A Landau-level droplet of eight spin-polarized fermions at L = 54 with Coulomb repulsion: bounds from smaller clusters

Eight spin-polarized fermions in the plane are restricted to one Landau level, with orbitals of angular momentum 0, 1, 2, … and total angular momentum L = 54, which leaves 1,297 states. A pair of relative angular momentum m (odd) has the energy V_m = (2m − 1)!!/(2m)!!, which is 1/r in the lowest level, scaled. Bound the least interaction energy E.

Bounds are rounded outwards (lower ones down, upper ones up), the certificate's constant down, and the first term of each S(x) up. Gaps come from the printed numbers.

The energy is Σ V_m n_m, where n_m ≥ 0 is the mean number of pairs with that m, so conditions on the n_m bound it from below. The m of the 28 pairs sum to 8/2 times the part of L that isn't in the centre of mass, so Σ m n_m ≤ 8·54/2 = 216, a mean m ≤ 54/7. The optimum, on the convex hull of V_m, is n₇ = 18 and n₉ = 10, with V₇ = 429/2048 and V₉ ≈ 0.1855, so E ≥ 18·(429/2048) + 10·0.1855 → 5.62.

The guiding-centre structure factor at wave number √x is a mean square. Averaged over directions, that says S(x) = 4 exp(x/2) + Σ n_m L_m(x) ≥ 0, with Laguerre's L_m. With the first term rounded up, that optimum has S(0.5) ≈ 5.14 + 18·(−0.518) + 10·(−0.453) ≈ −8.7. Imposing it at 19 points up to x = 5 gives 6.58, at n₃ ≈ 13.10, n₅ ≈ 0.576, n₉ ≈ 6.46, n₁₃ ≈ 1.13 and n₁₅ ≈ 6.73 (rounded afterwards). The rounded certificate is V_m ≥ 0.3905 − 0.0156 m + 0.0294 L_m(0.4) + 0.134 L_m(0.5) + 0.0183 L_m(1.5) for m = 1, 3, …, 53, so E ≥ 28·0.3905 − 0.0156·216 − 0.0294·4.89 − 0.134·5.14 − 0.0183·8.47 ≥ 6.57. The unrounded certificate, which isn't printed, proves the stronger 6.58.

Clusters give another bound. Let e_k(M) be the least energy of k particles with angular momentum M. Any k of the eight have the same energy per pair as the whole, and a mean internal M ≤ 54(k − 1)/7, so the lower convex hull of e_k over all M ≤ 54 bounds that energy. Only M near the mean are listed, but the hull also takes in the others, bounded by diagonalization or by the hull for k − 1.
k = 3, mean M ≤ 108/7: for M = 11 to 20, e₃ ≥ 0.7785, 0.6986, 0.6986, 0.6823, 0.6234, 0.6234, 0.6117, 0.5682, 0.5682, 0.5597. The hull rests on M = 15 and 18, so E ≥ (28/3)·[(6/7)·0.6234 + (1/7)·0.5682] ≥ 5.74.
k = 4, mean M ≤ 162/7: for M = 19 to 28, e₄ ≥ 1.4733, 1.4423, 1.4038, 1.3289, 1.3289, 1.305, 1.2838, 1.219, 1.219, 1.2018. The hull rests on M = 22 and 26, so E ≥ (28/6)·[(5/7)·1.3289 + (2/7)·1.219] ≥ 6.05.

From above, the best single configuration, in the orbitals 1, 2, 6, 7, 8, 9, 10, 11, has n₁, n₃, …, n₁₅ ≈ 4.70, 4.85, 3.14, 3.84, 3.10, 1.96, 1.80, 1.85 and, from all its unrounded n_m, E ≤ 7.26. Diagonalization gives 2.98, 6.44, 4.29, 3.02, 2.66, 2.38, 1.96, 1.54 and E ≤ 6.97.
bound | largest matrix | E ≥ | gap/6.97 | time
pairs | 1 | 5.62 | 19% | –
pairs and S(x) | 1 | 6.58 | 5.6% | 30 ms
k = 3 | 33 | 5.74 | 18% | 20 ms
k = 4 | 249 | 6.05 | 13% | 0.1 s

For L = 51 to 56, the best of these methods, rerun at each L, put E in [6.78, 7.20], [6.71, 7.07], [6.64, 7.07], [6.58, 6.97], [6.51, 6.92], [6.45, 6.80].